A moment bootstrap for the Emery model on the CuO₂ plane

Spin-½ holes move on an infinite two-dimensional lattice with sites A, B and C in each cell. A is copper, and the rest oxygen. Each cell's bonds, with the far end's cell offset in brackets, are A–B, A–C, B–A(1,0), C–A(0,1). Coordination numbers are 4 for A, and 2 for B and C.

  H = Σ_bonds [−t T_ij + V n_i n_j] + Σ_sites [U d_i + ε n_i],

with T_ij = Σ_σ (c†_iσ c_jσ + h.c.), n_i = n_i↑ + n_i↓ and d_i = n_i↑ n_i↓. Here t = 1 and V = 0.5; U = 6, ε = 0 on A; U = 4, ε = 1 on B and C. There are n = 1/3 holes per site, or 1 per cell, and e is the ground-state energy per site. Which families of operators raise the lower bound on e most?

Bounds on e are rounded outwards (lower ones down, upper ones up). Gaps and percentages come from the rounded bounds.

For any operators O_a, the matrix ⟨O_a† O_b⟩ is positive semidefinite. The expectation values (moments) of a ground state averaged over the symmetries of H obey this. So the least energy of all symmetric moments that do, and that have the given density, is a lower bound, which a sum of squares certifies. Sites are named by position, so B10 is site B of cell (1,0). The equations of motion
  [c↑(A11), H] = −[c↑(B01) + c↑(C10) + c↑(B11) + c↑(C11)] + 6 n↓(A11) c↑(A11) + 0.5 [n(B01) + n(C10) + n(B11) + n(C11)] c↑(A11),
  [c↑(B00), H] = −[c↑(A00) + c↑(A10)] + c↑(B00) + 4 n↓(B00) c↑(B00) + 0.5 [n(A00) + n(A10)] c↑(B00)
suggest which O to try.

Positive density matrices on single bonds, kept throughout, give e ≥ −0.7908. At that optimum the amplitudes g = ⟨c†_i↑ c_j↑⟩ around site A have Σg² = 4 × 0.174² ≈ 0.121, within Pauli's limit ⟨n↑⟩(1 − ⟨n↑⟩) = 0.2935 × 0.7065 ≈ 0.207. Operators are taken from windows: those of radius 0 to 3, counted in bonds, around the site B00 hold 1, 3, 9 and 15 sites. Taking as O every c_i and c†_i in the largest window gives −0.6708. That optimum has Σg² = 4 × 0.151² ≈ 0.091. The site is empty, spin up, spin down or doubly occupied with probabilities 0.404, 0.298, 0.298 and 0, for which Cauchy–Schwarz allows 0.298(√0.404 + √0)² ≈ 0.120. Adding b_iσ = (2n_i,−σ − 1)c_iσ gives −0.6341. With windows of radius 0, 1, 2 and 3 this bound is −0.7908, −0.7908, −0.6548 and −0.6341.

Upper bounds come from trial states. Uncorrelated sites, filled at random so as to minimize just the on-site terms, have energy 0. A Hartree–Fock state in a doubled cell (local spins up to 0.31, hardly any net spin) gives e ≤ −0.4853. Separate strips holding 15/16 of the bonds, in matrix-product states of bond dimension 120, give e ≤ −0.4763. A gap is the distance from a lower bound to −0.4853, relative to the energy 0.4853 gained over the uncorrelated sites.

Each round now tries every remaining family and keeps the best. One-site operators fill the window of radius 3, and the others that of radius 2, which has 8 bonds. Here a pair i, j is a bond; a triple i, j, k is any three connected sites; l is two bonds from i; ñ_i = n_i − 1; S is the spin. Adjoints and all spin components are included. The 3-site ρ is the density matrix of the sites A00 B00 C00, A00 B00 A10 and B00 A10 B10. A ground state also has ⟨[H, O]⟩ = 0, which is tried for number-conserving O of low degree whose equation needs no new moments. Each entry is the rise of the rounded lower bound, in percent of the distance 0.1488 from −0.6341 to the upper bound, and 0 stands for anything under 0.05.
family | new moments at first | round 1 | round 2 | round 3 | round 4 | round 5 | round 6
{n_i, n_i², S_i, c†_i c_j} | 154 | 21.0 | 1.1 | 1.9 | 1.8 | 0 | 0
{c_i c_i, c_i c_j} | 51 | 4.0 | 0 | 0 | 0 | 0 | 0
ñ_i c_j | 101 | 30.4 | 10.7 | kept | kept | kept | kept
S_i c_j | 122 | 41.7 | kept | kept | kept | kept | kept
c†_i c_j c_j | 101 | 0 | 2.2 | 1.1 | 0.9 | 1.1 | kept
S_i S_j | 24 | 0 | 0 | 0 | 0 | 0 | 0
S_i b_j | 122 | 35.5 | 0.4 | 0.7 | 0.6 | 0.5 | 0.4
ñ_i ñ_j c_k | 462 | 0 | 0 | 1.8 | 2.5 | kept | kept
S_i S_l | 55 | 0 | 0 | 0 | 0 | 0 | 0
3-site ρ | 141 | 14.6 | 7.6 | 2.1 | kept | kept | kept
⟨[H, O]⟩ = 0 | 0 | no equations | no equations | 0.2 | 0.4 | 0.3 | 0.2
Once S_i c_j is in, the gain from c†_i c_j c_j grows from 0% to 2.2%. Once ñ_i c_j is in, the gain from ñ_i ñ_j c_k grows from 0% to 1.8%. Most of what S_i b_j offered in round 1 is also supplied by S_i c_j. Most of what {n_i, n_i², S_i, c†_i c_j} offered in round 1 is also supplied by S_i c_j.

In the ladder each row adds to those above it. The last columns are some uncertified means at one optimum. Sums and limits use their unrounded values.
added | moments | largest matrix | seconds for this solve alone | lower bound | gap | d_i on A | n_i on B and C | T_ij | n_i n_j | S_i·S_j | Σg² | its Cauchy–Schwarz limit
bonds only | 14 | 4 | <0.1 | −0.7908 | 63% | 0.000 | 0.206 | 0.696 | 0.000 | 0.000 | 0.121 | 0.121
c_i | 30 | 15 | <0.1 | −0.6708 | 38% | 0.000 | 0.202 | 0.604 | 0.000 | 0.000 | 0.091 | 0.120
b_i | 68 | 30 | <0.1 | −0.6341 | 31% | 0.0002 | 0.221 | 0.587 | 0.0005 | −0.0004 | 0.086 | 0.128
S_i c_j | 190 | 46 | 0.1 | −0.5721 | 18% | 0.010 | 0.212 | 0.570 | 0.030 | −0.022 | 0.081 | 0.160
ñ_i c_j | 327 | 62 | 0.2 | −0.5562 | 15% | 0.011 | 0.212 | 0.569 | 0.050 | −0.022 | 0.081 | 0.161
3-site ρ | 420 | 62 | 0.4 | −0.5531 | 14% | 0.011 | 0.211 | 0.569 | 0.052 | −0.023 | 0.081 | 0.162
ñ_i ñ_j c_k | 947 | 101 | 2 | −0.5494 | 13% | 0.011 | 0.209 | 0.568 | 0.058 | −0.022 | 0.081 | 0.161
c†_i c_j c_j | 1186 | 117 | 4 | −0.5478 | 13% | 0.010 | 0.209 | 0.566 | 0.058 | −0.019 | 0.080 | 0.161
S_i b_j | 1492 | 133 | 6 | −0.5472 | 13% | 0.011 | 0.209 | 0.567 | 0.059 | −0.020 | 0.080 | 0.161
all the others at once | 1875 | 133 | 8 | −0.5469 | 13% | 0.012 | 0.207 | 0.566 | 0.058 | −0.020 | 0.080 | 0.163

From the bound −0.5472 after round 6, leaving out c_i costs 0.0298; S_i c_j costs 0.0056; ñ_i ñ_j c_k costs 0.0040; 3-site ρ costs 0.0030; b_i costs 0.0029; ñ_i c_j costs 0.0021; c†_i c_j c_j costs 0.0015; S_i b_j costs 0.0006.

The gap 0.0616 of the best bound splits among the terms of H by the difference of their uncertified means:
term | coefficient per site | mean in the bound | in the best trial state | part of the gap
d_i on A | 2 | 0.01176 | 0.01001 | −0.0035
d_i on B and C | 8/3 | 0.00296 | 0.00776 | 0.0128
n_i on B and C | 2/3 | 0.20724 | 0.17622 | −0.0207
T_ij | −4/3 | 0.56629 | 0.51197 | 0.0724
n_i n_j | 2/3 | 0.05801 | 0.05859 | 0.0004
These approximate parts add up to 0.0614.

Result: −0.5469 ≤ e ≤ −0.4853, a gap of 13%.